Cutting planes from counting electrons and coupling spins: 7 electrons in 6 orbitals of the cyanomethyl radical with its C2–N bond stretched to 1.35 Å

The cyanomethyl radical (C₂H₂N, SMILES [CH2]C#N, with its heavy atoms numbered from the left), with its C2–N bond stretched from 1.16 to 1.35 Å. It lies in the yz plane. We keep 7 electrons in 6 atom-centred combinations of ROHF/def2-SVP orbitals of the doublet, and freeze the other 14. They are 1 = sp(N), 2 = px(C1), 3 = px(C2), 4 = py(C2), 5 = py(N), 6 = px(N).

H = Σ h_pq E_pq + ½ Σ (pq|rs)(E_pq E_rs − δ_qr E_ps), where E_pq = a_p†a_q + b_p†b_q, and a and b annihilate up and down electrons. Our bounds are for this finite model, defined by these rounded integrals, with h_pq = h_qp, (pq|rs) = (qp|rs) = (rs|pq) and all others zero. All energies are in millihartree.
h11 = −3405, h22 = −1741, h33 = −2460, h44 = −2449, h55 = −3170, h66 = −3189, h23 = −99, h26 = 7, h36 = −115, h45 = −92
(11|11) = 754, (11|22) = 171, (11|33) = 290, (11|44) = 295, (11|55) = 646, (11|66) = 650, (22|22) = 592, (22|33) = 333, (22|44) = 322, (22|55) = 193, (22|66) = 190, (33|33) = 633, (33|44) = 560, (33|55) = 334, (33|66) = 340, (44|44) = 618, (44|55) = 347, (44|66) = 338, (55|55) = 706, (55|66) = 638, (66|66) = 713
(13|13) = 2, (14|14) = 3, (15|15) = 105, (16|16) = 106, (23|23) = 7, (24|24) = 1, (26|26) = 1, (34|34) = 32, (35|35) = 1, (36|36) = 5, (45|45) = 7, (46|46) = 1, (56|56) = 36
(11|23) = −8, (11|26) = 8, (11|36) = −12, (11|45) = −21, (22|23) = −9, (22|26) = 9, (22|36) = −10, (22|45) = −11, (33|23) = −12, (33|26) = −1, (33|36) = −7, (33|45) = −12, (44|23) = −13, (44|36) = −5, (44|45) = −12, (55|23) = −10, (55|26) = 7, (55|36) = −4, (55|45) = −13, (66|23) = −10, (66|26) = 8, (66|36) = −4, (66|45) = −12
(12|16) = 2, (13|16) = −8, (14|15) = −10, (23|26) = −1, (23|36) = −1, (24|34) = −1, (25|56) = 1, (26|36) = −1, (26|45) = −1, (34|35) = −1, (34|56) = 4, (35|46) = 1, (36|45) = 4, (46|56) = −1

How far can a lower bound on the energy E of the lowest doublet be raised by linear inequalities that can be derived by hand, with no new matrix conditions? The variational 2-RDM (two-electron reduced density matrix) lower bound, or bootstrap, is a semidefinite program. Its unknowns are the one- and two-body moments (expectation values), and it minimizes ⟨H⟩ under conditions that the true state meets. The moments that it finds, the minimizer, need not be those of any state. They can be taken real, and averaged over spin rotations and the changes of orbitals' signs that leave H unchanged. For an open shell, averaging over rotations makes the program smaller but the bound weaker. We start with the sum rules ⟨N⟩ = 7, ⟨E_pq N⟩ = 7⟨E_pq⟩ and ⟨S²⟩ = ¾, and with ⟨O†O⟩ ≥ 0 for every O that removes two electrons (the P condition), adds two (Q) or moves one (G). At each step we try several further conditions, and keep the cheapest that gains at least three quarters as much as the best.

For orbital 1, say, α1 = a1†a1, β1 = b1†b1, α1′ = 1 − α1, n1 = E11, q1 = n1 − 1, S1 is its spin, and s1 projects on single occupation. A configuration lists the number of electrons in each orbital. The upper bound comes from a trial state, here the lowest doublet eigenvector, at −12129.398. Its main configurations, with their weights rounded down, are 211111 39.7%, 211021 13.8%, 210112 6.9%, 202111 5.6%, 220111 5.6%, 211201 5.4%. Numbers are computed in floating point unless they are called proved. Proved bounds are rounded outwards. Unproved energies and gains can be off by 1 in their last digit, as we round them so that they add up. Working uses the printed numbers, an expectation value given without working uses the unrounded moments, and a 0 may be a small number rounded.

Step 1. P, Q and G give −12144.521, which leaves a gap of 15.123. We show a few of the moments, rounded, in units of 10⁻³. We mostly pick ones that differ a lot from the trial state's, or that a test below depends on.
moment | meaning | trial state | minimizer
S2·S3 | spin correlation of px(C1) and px(C2) | −292 | −340
S2·S4 | spin correlation of px(C1) and py(C2) | −29 | −8
S2·S5 | spin correlation of px(C1) and py(N) | 28 | 44
S3·S5 | spin correlation of px(C2) and py(N) | −32 | −51
S3·S6 | spin correlation of px(C2) and px(N) | −296 | −305
E32 | an electron from px(C1) to px(C2) | 634 | 644
E62 | an electron from px(C1) to px(N) | 5 | −8
Against the trial state, the minimizer changes the terms of H that move no electrons by −17.63. Among the others, it saves most on moving an electron from px(C1) to px(C2) (−3.24), then an electron from px(C1) to px(N) (−1.41).

To find the numbered tests, we scan thousands of simple inequalities at the minimizer, and pick a few that it breaks, favouring short ones with a large estimated gain.

(1) Let T = S4 + S5, the spin of py(C2) and py(N), and R = S − T. They must couple to spin ½, so T·S = ½(S² + T² − R²) is 0 if T² = 0, and otherwise has these ranges: T² = ¾, −¼ to ¾; T² = 2, −½ to 1. So T² − T·S ≥ 0.
⟨T·R⟩ = ⟨S1·S4 + S2·S4 + S3·S4 + S4·S6 + S1·S5 + S2·S5 + S3·S5 + S5·S6⟩ = 0 + (−8) + 45 + (−49) + 0 + 44 + (−51) + 54 = 35
With T·S = T² + T·R, ⟨T² − T·S⟩ = ⟨−T·R⟩ = −35, which is impossible. The trial state gives 9.3. Mixing in 35/44.3 ≈ 79% of the trial state would repair it, so alone it can close at most that much of the gap.

(2) X = α2 + α3 + α6 − 1 takes integer values, so X(X − 1) ≥ 0.
⟨½X(X − 1)⟩ = ⟨1 − α2 − α3 − α6 + α2α3 + α2α6 + α3α6⟩ = 1000 − 500 − 494 − 513 + 95 + 292 + 104 = −16, which is impossible. The trial state gives 1.6.

A condition's cost is its number of Lagrange multipliers: one for an equation or inequality, and r(r + 1)/2 for each spin block with r rows, which makes 2034 for P, Q and G. Its gain is the rise in the bound when we add it and solve again.
condition | cost | gain
(1) alone | 1 | 1.903
(2) alone | 1 | 2.671
(1) and (2) | 2 | 2.671
(1) for every choice of orbitals | 15 | 1.903
(2) for every choice of orbitals | 20 | 2.787
We keep (2) alone, and the gap falls to 12.452.

Step 2. The unit is now 10⁻⁴.
moment | meaning | trial state | minimizer
S2·S5 | spin correlation of px(C1) and py(N) | 281 | 425
S3·S5 | spin correlation of px(C2) and py(N) | −320 | −601
S4·S6 | spin correlation of py(C2) and px(N) | −510 | −810
S5·S6 | spin correlation of py(N) and px(N) | 451 | 693
E32 | an electron from px(C1) to px(C2) | 6339 | 6445

(3) X = α4 + α5 − α2 takes integer values, so X(X − 1) ≥ 0.
⟨½X(X − 1)⟩ = ⟨α2 − α2α4 − α2α5 + α4α5⟩ = 4998 − 2037 − 3018 + 23 = −34, which is impossible. The trial state gives 33. So alone it can close at most 34/67 ≈ 51% of the gap.

(4) W = 5 S4·S5 − 3 S5·S6 vanishes unless py(N) has an unpaired electron. If only orbital 4 has one too, W ≥ −15/4, and if only 6 has, W ≥ −¾. If both have, W is ½ in the quartet and −4 or 3 in the doublets. So W ≥ −4 s5.
⟨4 s5 + 5 S4·S5 − 3 S5·S6⟩ = 4(6469) + 5(−4814) − 3(693) = −273, which is impossible. The trial state gives 605. So alone it can close at most 273/878 ≈ 31% of the gap.

A triangle inequality says that the probabilities of an occupation pattern on three spin orbitals and of its opposite have a nonnegative sum.
condition | cost | gain
(3) alone | 1 | 0.203
(4) alone | 1 | 0.114
(1) alone | 1 | 0.000
(3) and (4) | 2 | 0.248
(1) for every choice of orbitals | 15 | 0.000
(3) for every choice of orbitals | 60 | 0.203
(4) for every choice of orbitals | 120 | 0.122
all triangle inequalities | 440 | 0.278
The last addition has cut the gain of (1) from 1.903 to 0.000. We keep (3) and (4), and the gap falls to 12.204.

Step 3.
moment | meaning | trial state | minimizer
q4q6 | excess electrons in py(C2) times excess electrons in px(N) | 760 | 950
S2·S3 | spin correlation of px(C1) and px(C2) | −2920 | −3220
S3·S4 | spin correlation of px(C2) and py(C2) | 290 | 505
S3·S5 | spin correlation of px(C2) and py(N) | −320 | −536
E32 | an electron from px(C1) to px(C2) | 6339 | 6433

(5) X = β2 + β3 + β6 − α1′ − 1 takes integer values, so X(X − 1) ≥ 0.
⟨½X(X − 1)⟩ = ⟨1 + 2 α1′ − β2 − β3 − β6 − α1′β2 − α1′β3 − α1′β6 + β2β3 + β2β6 + β3β6⟩ = 10000 + 2(41) − 4996 − 4948 − 5090 − 31 − 24 − 40 + 1008 + 2926 + 1100 = −13, which is impossible. The trial state gives 16.1. So alone it can close at most 13/29.1 ≈ 45% of the gap.

(6) Let F be the part of H on py(C2), py(N) and px(N), with the mean field of electrons outside (2 in orbital 1, 1 in orbital 2, 1 in orbital 3), which makes h44 = −996.5, h55 = −1456.5, h66 = −1468, h45 = −146.5, h46 = 0 and h56 = 0.
Diagonalizing it for each number of electrons and spin that can occur there, and rounding down to eighths, shows that F is at least: (0, 0) 0, (1, ½) −1499.25, (2, 0) −2407.25, (2, 1) −2410.25, (3, ½) −2840.5, (3, 3/2) −2642, (4, 0) −2659.375, (4, 1) −2558.5, (5, ½) −1898.125, (6, 0) −601.
With X = n4 + n5 + n6 − 3 and T = S4 + S5 + S6, it follows that F ≥ L = −2803 − 126 X + 269 X² − 50 T². This is a subsystem constraint.
As plain numbers, the minimizer has ⟨F⟩ = −2769.13, ⟨X⟩ = 0.0193, ⟨X²⟩ = 0.2472 and ⟨T²⟩ = 0.5655, so ⟨F − L⟩ = −2769.13 + 2803 + 126(0.0193) − 269(0.2472) + 50(0.5655) = −1.92, which is impossible. The trial state gives 1.69. So alone it can close at most 1.92/3.61 ≈ 53% of the gap.

condition | cost | gain
(5) alone | 1 | 0.082
(6) alone | 1 | 0.178
(1) alone | 1 | 0.000
(5) and (6) | 2 | 0.236
all triangle inequalities | 440 | 0.061
We keep (6) alone, and the gap falls to 12.026.

One more scan finds no promising inequality that differs much from the earlier tests, so we stop.

Erdahl's T1 condition is ⟨O†O + OO†⟩ ≥ 0 for any sum O of products of three annihilators. The three-body terms cancel. T2 is like T1, but for products of a creator followed by two annihilators. T2′ extends T2 by letting each of its two squares add its own single annihilators, on any of the same orbitals, to O.
These three additions cost 4, and close 20% of the gap. Leaving out each addition in turn would lose 2.088, 0.086 and 0.178. For comparison, P, Q and G would leave 6.227 with all of T1 at a cost of 2695, or 1.638 with all of T2′ at a cost of 30201. On top of all of T2′, our inequalities would add next to nothing.

For the member of the multiplet with Sz = S, which S₊ annihilates, instead of the average over rotations, P, Q and G alone would cost 5772 and leave an energy gap of 6.451.

For the conditions that we kept, the Lagrange multipliers write H as a constant plus terms with nonnegative expectation values (a sum-of-squares certificate, too long to print). Rounding them and the trial state, checking in exact arithmetic and rounding the result outwards proves −12141.425 ≤ E ≤ −12129.398.
Evaluating the certificate in the trial state shows where the remaining gap is, rounded so as to add up: 0.805 in P, 2.303 in Q, 7.840 in G, 0.599 in (2), 0.211 in (3) and (4) and 0.268 in (6).